Ising chain, with J₁, J₂, J₄, K, L and h

An infinite chain has spins σ = ±1. The energy is the sum over i of w = J₁σᵢ₋₁σᵢ + J₂σᵢ₋₂σᵢ + J₄σᵢ₋₄σᵢ + Kσᵢ₋₂σᵢ₋₁σᵢ + Lσᵢ₋₃σᵢ₋₁σᵢ − hσᵢ. Bound the least energy per site, E₀, over all sequences, for (J₁, J₂, J₄, K, L, h) = (−1, 2, 2, −2, −1, 2) and (−2, 1, 2, 1, 2, 8).

A sequence is a walk v → v′ on 16 states, the last four symbols, and w(x) is the cost of appending x. For any function u, u(v′) − u(v) telescopes, so E₀ ≥ min [w + u(v′) − u(v)] over all steps. Any cycle's mean cost is an upper bound, and the best u reaches the minimum mean cycle.

For (−1, 2, 2, −2, −1, 2), no step is cheaper than appending + to −−−−, so E₀ ≥ 1 − 2 − 2 − 2 − 1 − 2 = −8. Howard's policy iteration chooses one step p from each state, at first the cheapest. It keeps the best cycle, reroutes the states that miss it, and solves u(v) = w − (cycle mean) + u(v′) along p. The next round takes the steps of least w + u(v′). The table gives each round's p, after rerouting, and its u.

v | w(+) | w(−) | p₁ | u₁ | p₂ | u₂
++++ | −2 | 2 | + | 0 | − | 0
+++− | 6 | −6 | − | −8 | − | −34/7
++−+ | −2 | 2 | + | −2 | − | −6/7
++−− | −2 | 2 | + | −4 | − | −12/7
+−++ | 0 | 0 | + | −2 | + | −2/7
+−+− | 4 | −4 | − | −10 | − | −40/7
+−−+ | 0 | 0 | + | −4 | + | −10/7
+−−− | −4 | 4 | + | −10 | + | −46/7
−+++ | −6 | 6 | + | −4 | + | −22/7
−++− | 2 | −2 | − | −4 | − | −6/7
−+−+ | −6 | 6 | + | −6 | + | −24/7
−+−− | −6 | 6 | + | −8 | + | −32/7
−−++ | −4 | 4 | + | −6 | + | −30/7
−−+− | 0 | 0 | + | −4 | − | −12/7
−−−+ | −4 | 4 | + | −8 | + | −38/7
−−−− | −8 | 8 | + | −14 | + | −74/7

Gaps are relative to the full range of the energy per site, from the minimum to the maximum mean cycle, 76/7.
Round 1: repeating (+) gives E₀ ≤ −2. A worst step, ++++ → +++−, gives E₀ ≥ 2 − 8 = −6, a gap of 37%.
Round 2: repeating (−−−++++) gives E₀ ≤ −20/7. Take u = u₂. Then no excess Δ = w + u(v′) − u(v) + 20/7 is negative:

v | u | Δ(+) | Δ(−)
++++ | 0 | 6/7 | 0
+++− | −34/7 | 90/7 | 0
++−+ | −6/7 | 10/7 | 0
++−− | −12/7 | 8/7 | 0
+−++ | −2/7 | 0 | 16/7
+−+− | −40/7 | 64/7 | 0
+−−+ | −10/7 | 0 | 18/7
+−−− | −46/7 | 0 | 20/7
−+++ | −22/7 | 0 | 50/7
−++− | −6/7 | 34/7 | 0
−+−+ | −24/7 | 0 | 46/7
−+−− | −32/7 | 0 | 48/7
−−++ | −30/7 | 0 | 72/7
−−+− | −12/7 | 8/7 | 0
−−−+ | −38/7 | 0 | 74/7
−−−− | −74/7 | 0 | 76/7

Δ vanishes along +−−− → −−−+ → −−++ → −+++ → ++++ → +++− → ++−− → +−−−, which repeats (++++−−−), so E₀ = (3J₁ − J₂ − 5J₄ + K + L − h)/7 = −20/7. No other cycle ties. A cheapest fault, …(++++−−−) +++++−−− (++++−−−)…, pays 6/7 on ++++ → ++++. Now vary L alone. As E₀ is concave, certificates at the crossings and limits (not shown) prove the whole table.

a ground state | E₀ | range
(+) | L − 1 | L ≤ −2
(++++−−−) | (L − 19)/7 | −2 ≤ L ≤ −3/5
(++++−−) | (−9 − L)/3 | −3/5 ≤ L ≤ 12/5
(++++−+−−) | (−8 − 3L)/4 | 12/5 ≤ L ≤ 4
(+++−+−−) | −1 − L | L ≥ 4

For (−2, 1, 2, 1, 2, 8), no step is cheaper than appending + to −−−+, so E₀ ≥ −2 − 1 − 2 − 1 − 2 − 8 = −16.

v | w(+) | w(−) | p₁ | u₁ | p₂ | u₂
++++ | −4 | 4 | + | 0 | − | 0
+++− | −6 | 6 | + | −14 | + | −46/5
++−+ | −8 | 8 | + | −12 | + | −42/5
++−− | −6 | 6 | + | −22 | + | −86/5
+−++ | −8 | 8 | + | −8 | + | −28/5
+−+− | −2 | 2 | + | −14 | − | −14
+−−+ | −12 | 12 | + | −20 | + | −82/5
+−−− | −2 | 2 | + | −22 | + | −86/5
−+++ | −8 | 8 | + | −4 | + | −14/5
−++− | −10 | 10 | + | −18 | + | −66/5
−+−+ | −12 | 12 | + | −16 | + | −62/5
−+−− | −10 | 10 | + | −26 | + | −106/5
−−++ | −12 | 12 | + | −12 | + | −48/5
−−+− | −6 | 6 | + | −18 | + | −66/5
−−−+ | −16 | 16 | + | −24 | + | −102/5
−−−− | −6 | 6 | + | −26 | + | −106/5

Gaps are relative to the full range, 127/10.
Round 1: repeating (+) gives E₀ ≤ −4. A worst step, ++++ → +++−, gives E₀ ≥ 4 − 14 = −10, a gap of 47%.
Round 2: repeating (−++++) gives E₀ ≤ −26/5. Take u = u₂. Then no excess Δ = w + u(v′) − u(v) + 26/5 is negative:

v | u | Δ(+) | Δ(−)
++++ | 0 | 6/5 | 0
+++− | −46/5 | 0 | 16/5
++−+ | −42/5 | 0 | 38/5
++−− | −86/5 | 0 | 56/5
+−++ | −28/5 | 0 | 28/5
+−+− | −14 | 24/5 | 0
+−−+ | −82/5 | 0 | 102/5
+−−− | −86/5 | 0 | 16/5
−+++ | −14/5 | 0 | 34/5
−++− | −66/5 | 0 | 56/5
−+−+ | −62/5 | 0 | 78/5
−+−− | −106/5 | 0 | 96/5
−−++ | −48/5 | 0 | 68/5
−−+− | −66/5 | 0 | 16/5
−−−+ | −102/5 | 0 | 142/5
−−−− | −106/5 | 0 | 56/5

Δ vanishes along +++− → ++−+ → +−++ → −+++ → ++++ → +++−, which repeats (++++−), so E₀ = (J₁ + J₂ + J₄ − K − L − 3h)/5 = −26/5. No other cycle ties. A cheapest fault, …(++++−) +++++− (++++−)…, pays 6/5 on ++++ → ++++. Now vary h ≥ 0 alone.

a ground state | E₀ | range
(++++−−−−) | −3 | 0 ≤ h ≤ 3
(++++−−) | (−6 − h)/3 | 3 ≤ h ≤ 6
(++++−) | (−2 − 3h)/5 | 6 ≤ h ≤ 11
(+) | 4 − h | h ≥ 11